Weighted clusters for the spin-1/2 Heisenberg model on the triangle-decorated kagome lattice, J = (1, 1)

Spins 1/2 sit on the infinite kagome lattice with an extra site joined to both ends of every bond. Its 2D cell has nine sites (A1 to A3, B1 to B6), and A2(0,1) is A2 shifted by (0,1) cells. Each cell's 18 bonds form two symmetry classes:
class 1, J₁ = 1: A1–A2, A1–A2(0,1), A1–A3, A1–A3(−1,1), A2–A3, A2–A3(−1,0) (original bonds, making a connected net)
class 2, J₂ = 1: A1–B1, A1–B3, A1–B4(−1,1), A1–B5, A2–B1(0,−1), A2–B2, A2–B3, A2–B6(−1,0), A3–B2, A3–B4, A3–B5, A3–B6 (making a connected net)
H = Σ J Sᵢ·Sⱼ counts each bond once, with ħ = 1. Bound the ground-state energy per site, e.

Bounds are rounded outwards (lower ones down, upper ones up), and a tiny safety margin can shift even round values. Gaps and percentages come from the printed numbers.

Let c₁, c₂ be the means of ⟨S·S⟩ over each class. Then e = (2/3)c₁ + (4/3)c₂. Adding angular momenta shows c₁ + 2c₂ ≥ −3/4 on a triangle (A1, A2, B3). Multiplying by 2/3 gives e ≥ −0.5000.

Any state bounds e from above. These repeat a unit along the given cell vectors, perhaps with commuting or disjoint gates on top, so that interval arithmetic can evaluate them on the infinite lattice.
optimized unit | repeated by | e ≤
nine unentangled spins | (1,0) (0,1) | −0.25 + 10⁻⁶
nine spins with 18 commuting gates exp(−iθSᶻSᶻ), one a bond, in local axes | (1,0) (0,1) | −0.3505
one 14-site and one 13-site cluster | (1,0) (1,−3) | −0.3816
one 14-site and one 13-site cluster joined by three 4-site and one 3-site gate | (1,0) (1,−3) | −0.3966

For Anderson's cluster bound, spread one cell's total couplings, 6 for c₁ and 12 for c₂, over the matching terms in a cluster, to make an operator W. Averaged over its symmetry copies, ⟨W⟩ = 9e in the ground state, so e ≥ λ/9 for its lowest eigenvalue λ. The weights can be tuned, and other terms added with weights that cancel over equivalent places, since neither changes that average. These are six of 48 clusters tried with tuned weights, each the best trade-off of bound and simplicity in its size range, except IV, picked as a weaker contrast:
I, a class-2 bond with three of its seven neighbours: A1, B1, A2(0,1), B5, A3
II, a class-2 bond with five of its seven neighbours and one further site: A1, B1, A2(0,1), A3(−1,1), B4(−1,1), B5, A3, B6(−1,1)
III, A1 with its eight neighbours and two further sites: A1, A2, A3, A2(0,1), A3(−1,1), B2, B6(−1,1), B1, B3, B5, B4(−1,1)
IV, a class-1 hexagon with six of its 24 neighbours: A1, A3, A2(1,0), A1(1,0), A3(0,1), A2(0,1), B1, B5, B6, B2(0,1), B3(1,0), B4(0,1)
V, A1 with its eight neighbours and four further sites: A1, A2, A3, A2(0,1), A3(−1,1), B1, B3, B5, B4(−1,1), B6, B2(0,1), B6(−1,0), B2(−1,1)
VI, a class-2 bond with its seven neighbours and five further sites: A1, B1, A2(0,1), A3(−1,1), B4(−1,1), B5, A3, A2, B3, B6(−1,1), B2, B2(0,1), A3(0,1), B3(0,1)

The table has certified lower bounds on e, with the number of free weights in brackets. The gap is from a row's best bound to the best trial state's energy, relative to that energy's magnitude, 0.3966.
cluster | sites | bonds by class | equal weights | tuned weights | added pair terms | added four-site terms | gap | seconds
I | 5 | 2+4 | −0.5001 | −0.5001 (1) | none free | none free | 26% | <0.1
II | 8 | 4+8 | −0.5001 | −0.4579 (10) | −0.4524 (16) | −0.4501 (63) | 13% | 0.4
III | 11 | 6+12 | −0.4734 | −0.4197 (3) | −0.4176 (5) | −0.4141 (20) | 4.4% | 1
IV | 12 | 6+12 | −0.5001 | none free | none free | none free | 26% | 0.1
V | 13 | 6+12 | −0.5746 | −0.4207 (3) | −0.4201 (6) | not run | 5.9% | 1
VI | 14 | 7+15 | −0.4820 | −0.4181 (20) | −0.4162 (66) | not run | 4.9% | 19
On III, tuned weights close 70% of the gap from −0.4734, added pair terms 2.7% and added four-site terms 4.6%. The 11 sites of III beat the 12 of IV by 0.086.

Number the sites of III from 1 to 11. Each row's terms share its weight evenly.
for | terms | equal weight | mean in a ground state of that W | tuned weight
c₁ | 1–2, 1–3, 1–4, 1–5 | 4 | 0.069 | 5.81
c₁ | 2–3, 4–5 | 2 | 0.088 | 0.19
c₂ | 1–8, 1–9, 1–10, 1–11 | 4 | −0.269 | 8.55
c₂ | 2–6, 3–6, 4–7, 5–7 | 4 | −0.398 | 0.23
c₂ | 2–9, 3–10, 4–8, 5–11 | 4 | −0.512 | 3.22
Equal weights let c₂ be −0.512 on 2–9 but −0.269 on the equivalent 1–8. Tuning gives these two terms the weights 0.81 and 2.1, and both means become −0.306 in a mixture of the tuned W's lowest states. For total Sᶻ = 1/2, 3/2, 5/2, 7/2, 9/2, W's lowest levels are −3.7787, −3.7735, −3.7735, −3.7016, −3.6196, and no other sector goes below the least of them. With these rounded weights, interval Cholesky factorization proves W ≥ −3.7788, so e ≥ −0.4199. The table's −0.4197 comes from a separate certificate, with the weights tuned to seven decimals.

That optimum still tells apart operators that the lattice makes equivalent. Added terms equalize the set below, the best of up to four tried, using one of the two further free weights.
added terms | mean beforehand | weight
S·S on 6–9, 6–10, 7–8, 7–11 | −0.024 | −0.57
S·S on 8–11, 9–10 | 0.130 | 0.57
The five earlier weights are now 5.63, 0.37, 8.33, 0.75, 2.92. With this rounding, W ≥ −3.7589, so e ≥ −0.4177, a gain of 0.0022. The table's −0.4176 comes from a separate certificate, with all five free weights tuned to seven decimals.

The best lower bound is the table's entry for III with added four-site terms, whose certificate isn't printed. So −0.4141 ≤ e ≤ −0.3966, which is 0.1466 to 0.1641 below the unentangled state's −0.25.
uncertified mean | optimum of cluster III | best trial state | difference × coefficient in e
c₁ | −0.0078 | 0.0476 | 0.0369
c₂ | −0.3067 | −0.3213 | −0.0195
The last column adds up to 0.0174, which differs from cluster III's gap of 0.0175 owing to rounding.

Retuning cluster III, without added terms, at other values of J₂ gives these bounds, beside its uncertified means:
J₂ | e ≥ | c₁ | c₂
0.25 | −0.2056 | −0.22 | −0.17
0.5 | −0.2676 | −0.21 | −0.19
0.75 | −0.3334 | −0.20 | −0.20
1.25 | −0.5275 | 0.05 | −0.34
1.5 | −0.6414 | 0.08 | −0.35
2 | −0.8772 | 0.12 | −0.36
Used as a trial state at another J₂, the original ground state has energy e + ((4/3)c₂)(J₂ − 1), which can't be below that row's bound. Since e ≤ −0.3966, J₂ = 2 gives c₂ ≥ (−0.8772 + 0.3966)/(4/3) ≥ −0.361 and J₂ = 0.5 gives c₂ ≤ (−0.2676 + 0.3966)/(−2/3) ≤ −0.193.